Casimir bounds for a Heisenberg magnet on a ring of nine sites

Site i has spin sᵢ and spin vector Sᵢ (ħ = 1). Enclose the lowest eigenvalue E₀ of
  H = 2S₁·S₂ + 2S₁·S₉ + 2S₂·S₃ + 2S₃·S₄ + 2S₄·S₅ + 2S₅·S₆ + 3S₆·S₇ + 3S₇·S₈ + 2S₈·S₉, with all spins 1/2

Bounds are rounded outwards (lower ones down, upper ones up). Percentages come from the rounded numbers as printed.

Giving each term its own lowest eigenvalue, E₀ ≥ −15. Larger blocks can do better, and the addition of angular momenta solves some of them.

If the spins of two groups of sites add up to p ≥ q, the scalar product of their spin vectors is at least −q(p + 1). Allowing stars (a site with some of its neighbours), write H as the sum of the left sides in
  S₁·(S₂ + S₉) ≥ −(1/2)·2 = −1
  S₂·(S₁ + S₃) ≥ −1
  S₃·(S₂ + S₄) ≥ −1
  S₄·(S₃ + S₅) ≥ −1
  S₅·(S₄ + S₆) ≥ −1
  S₆·(S₅ + S₇) ≥ −1
  2S₇·(S₆ + S₈) ≥ −2·(1/2)·2 = −2
  S₈·(S₇ + S₉) ≥ −1
  S₉·(S₁ + S₈) ≥ −1
The shared terms add up: 1 + 1 = 2 for S₁·S₂, S₁·S₉, S₂·S₃, S₃·S₄, S₄·S₅, S₅·S₆, S₈·S₉; 1 + 2 = 3 for S₆·S₇; 2 + 1 = 3 for S₇·S₈. So E₀ ≥ −10.

For an upper bound, take −a + b − c + d, where a = (1,2)(4,5)(6,7)(8,9), b = (1,9)(2,3)(4,5)(6,7), c = (1,9)(2,3)(4,5)(7,8), d = (1,9)(2,3)(5,6)(7,8) are products of singlets (↑↓ − ↓↑)/√2, with the free spin up. Between two of them, Sᵢ·Sⱼ is −3/4 or 3/4 times the overlap if their bonds link i to j in an odd or even number of steps, and otherwise 0. So
  ⟨a|H|a⟩ = (3/4)(−2 − 2 − 3 − 2) = −27/4
  ⟨a|b⟩ = −1/4, ⟨a|H|b⟩ = (−3/16)(−2 − 2 − 2 − 2 − 3 − 2) = 39/16
  ⟨a|c⟩ = 1/8, ⟨a|H|c⟩ = (3/32)(−2 − 2 − 2 − 2 − 3 − 3 − 2) = −3/2
  ⟨a|d⟩ = −1/16, ⟨a|H|d⟩ = (−3/64)(−2 − 2 − 2 + 2 − 2 − 2 − 3 − 3 − 2) = 3/4
  ⟨b|H|b⟩ = (3/4)(−2 − 2 − 2 − 3) = −27/4
  ⟨b|c⟩ = −1/2, ⟨b|H|c⟩ = (−3/8)(−2 − 2 − 2 − 3 − 3) = 9/2
  ⟨b|d⟩ = 1/4, ⟨b|H|d⟩ = (3/16)(−2 − 2 − 2 − 2 − 3 − 3) = −21/8
  ⟨c|H|c⟩ = (3/4)(−2 − 2 − 2 − 3) = −27/4
  ⟨c|d⟩ = −1/2, ⟨c|H|d⟩ = (−3/8)(−2 − 2 − 2 − 2 − 3) = 33/8
  ⟨d|H|d⟩ = (3/4)(−2 − 2 − 2 − 3) = −27/4
and ⟨H⟩ = [−27/4 − 2·(39/16) + 2·(−3/2) − 2·(3/4) − 27/4 − 2·(9/2) + 2·(−21/8) − 27/4 − 2·(33/8) − 27/4]/[1 − 2·(−1/4) + 2·(1/8) − 2·(−1/16) + 1 − 2·(−1/2) + 2·(1/4) + 1 − 2·(−1/2) + 1] = −471/59 ≤ −7.9830.

Hence −10 ≤ E₀ ≤ −7.9830, a gap of 25% of the trial energy's depth below the spectrum's mean (at 0). Numerically (uncertified) E₀ ≈ −8.5282, so the lower bound has 73% of the slack.